Ground-state bootstrap of coupled anharmonic modes

On the whole of ℝ², with ħ = 1, H = ½(p_x² + p_y²) + V and
  V = −x² + x⁴ + y⁴ − 0.1x + 0.1xy + 0.25xy³.
Bound the ground energy E₀ on both sides.

Bounds, including derived ones, are rounded outwards (lower ones down, upper ones up). Widths and growth factors come from the printed numbers, and keep two significant digits.

The partial derivatives of V are
  V_x = 4x³ + 0.25y³ − 2x + 0.1y − 0.1
  V_y = 0.75xy² + 4y³ + 0.1x
Stationarity, ⟨[H, O]⟩ = 0, gives
  O = xp_x: ⟨p_x²⟩ = 4⟨x⁴⟩ + 0.25⟨xy³⟩ − 2⟨x²⟩ + 0.1⟨xy⟩ − 0.1⟨x⟩
  O = yp_y: ⟨p_y²⟩ = 0.75⟨xy³⟩ + 4⟨y⁴⟩ + 0.1⟨xy⟩
  O = p_x: 4⟨x³⟩ + 0.25⟨y³⟩ − 2⟨x⟩ + 0.1⟨y⟩ − 0.1 = 0
  O = p_y: 0.75⟨xy²⟩ + 4⟨y³⟩ + 0.1⟨x⟩ = 0
So E₀ = ⟨ε⟩, with ε = 3x⁴ + 0.75xy³ + 3y⁴ − 2x² + 0.2xy − 0.15x.

Every state has ⟨O†O⟩ ≥ 0, and the ground state also has ⟨O†[H, O]⟩ ≥ 0, as O cannot lower its energy. For O = ∂_x + W, with a polynomial W, these are ⟨P⟩ ≥ 0 and ⟨N⟩ ≥ 0, where
  P = xV_x + W² − W_x, N = ½V_xx − 2WV_x + 0.5|∇W|², and likewise in the other variables.

From below:
  O = ∂_x − 0.1 + 0.8x + 0.1y + 0.1x²: P₁ = 4.01x⁴ + 0.25xy³ + 0.16x³ + 0.02x²y − 1.38x² + 0.26xy + 0.01y² − 0.46x − 0.02y − 0.79
  O = ∂_y + 0.1x + 1.3y: P₂ = 0.75xy³ + 4y⁴ + 0.01x² + 0.36xy + 1.69y² − 1.3
  ε − 0.5P₁ − 0.5P₂ = 0.995x⁴ + 0.25xy³ + y⁴ − 0.08x³ − 0.01x²y − 1.315x² − 0.11xy − 0.85y² + 0.08x + 0.01y + 1.045
This equals 0.38 + vᵀGv, where the positive pivots of G's Gaussian elimination show that it is a sum of squares:
  v = (y², xy, x², y, x, 1), G = [1, 0.125, −0.019, 0, −0.0139, −0.432; 0.125, 0.038, 0, 0.0139, 0.00018, −0.0555; −0.019, 0, 0.995, −0.00518, −0.04, −0.664; 0, 0.0139, −0.00518, 0.014, 0.0005, 0.005; −0.0139, 0.00018, −0.04, 0.0005, 0.013, 0.04; −0.432, −0.0555, −0.664, 0.005, 0.04, 0.665], pivots ≈ 1.0, 0.022, 0.99, 0.0053, 0.011, 0.019
Hence E₀ ≥ 0.38.

From above:
  O = ∂_x + 2.9x: N₃ = −23.2x⁴ − 1.45xy³ + 17.6x² − 0.58xy + 0.58x + 3.205
  O = ∂_y + 2.6y: N₄ = −3.9xy³ − 20.8y⁴ + 0.23xy + 6y² + 3.38
  −ε − 0.14N₃ − 0.2N₄ − 0.03V_x − 0.01V_y = 0.248x⁴ + 0.233xy³ + 1.16y⁴ − 0.12x³ − 0.0075xy² − 0.0475y³ − 0.464x² − 0.1648xy − 1.2y² + 0.1278x − 0.003y − 1.1217
This equals −1.74 + vᵀGv:
  v = (y², xy, x², y, x, 1), G = [1.16, 0.1165, −0.02, −0.02375, −0.004, −0.61; 0.1165, 0.04, 0, 0.00025, −0.0081, −0.072; −0.02, 0, 0.248, 0.0081, −0.06, −0.25; −0.02375, 0.00025, 0.0081, 0.02, −0.0104, −0.0015; −0.004, −0.0081, −0.06, −0.0104, 0.036, 0.0639; −0.61, −0.072, −0.25, −0.0015, 0.0639, 0.6183], pivots ≈ 1.2, 0.028, 0.25, 0.019, 0.016, 0.017
Hence E₀ ≤ 1.74.

Give weight 1 to x and y and weight 2 to each momentum. Both conditions, for all O up to a total weight, and stationarity, for products of two such O, form a semidefinite program in the moments. Its least and greatest ⟨H⟩ bound E₀, and its duals are checked exactly. The width between the bounds is relative to the zero-point energy, E₀ − min V ≈ 1.34.

constraints | free moments | lower | upper | width | seconds
⟨V⟩ with position moments only | 14 | −0.3410 | none | — | 0.01
weight 2, without ⟨O†[H, O]⟩ ≥ 0 | 11 | 0.42 | none | — | 0.02
weight 2 (8 operators) | 17 | 0.42 | 1.66 | 0.93 | 0.03
weight 3 (16 operators) | 35 | 0.989 | 1.11 | 0.090 | 0.08
weight 4 (30 operators) | 52 | 0.999517 | 1.0033 | 0.0028 | 0.4
weight 5 (50 operators) | 85 | 0.99957960 | 0.999593 | 1.0×10⁻⁵ | 2
weight 6 (80 operators) | 115 | 0.99957988 | 0.99958002 | 1.0×10⁻⁷ | 10

Trial states give E₀ ≤ 1.0030 (Hartree product) and E₀ ≤ 0.99957989 (44 oscillator states a variable). The bootstrap's upper bound passes the first at weight 5.

With constraints left out at weight 4, each bound's distance from the opposite end of the best interval, [0.99957988, 0.99957989], grows by the factor in brackets:

restriction | lower | upper
no product of two momenta | 0.99899 (×9.4) | 1.0035 (×1.1)
no O above weight 2 mixes variables | 0.99888 (×11) | 1.014 (×3.9)
⟨O†O⟩ only without momenta | 0.55 (×7100) | 1.23 (×62)
⟨O†O⟩ only to weight 3 | 0.9898 (×160) | 1.058 (×16)
no O of weight 4 acts on x | 0.9914 (×130) | 1.083 (×22)

The same constraints bound other means. The further columns are uncertified.

mean of | certified at weight 4 | a loose optimum at weight 2, without ⟨O†[H, O]⟩ ≥ 0 | Hartree product state
x | [0.0581, 0.0637] | 0.017 | 0.061
y | [−0.0064, −0.0053] | −0.0015 | −0.0058
x² | [0.3817, 0.3873] | 0.65 | 0.39
y² | [0.28862, 0.28954] | 0.40 | 0.29
xy | [−0.0221, −0.0209] | −0.052 | −0.00035
x⁴ | [0.3714, 0.3749] | 0.43 | 0.37
p_x² | [0.7091, 0.7134] | 0.39 | 0.71

The covariance of x and y is in [−0.0218, −0.0204], so they are anticorrelated. The variance of x is at least 0.377, so the dipole sum rule makes its polarizability at least 4 × 0.377² ≥ 0.568. The harmonic approximation min V + ½Σω, with min V ≈ −0.341 and ω ≈ 0.93, 2.14, gives 1.194, which is provably too high.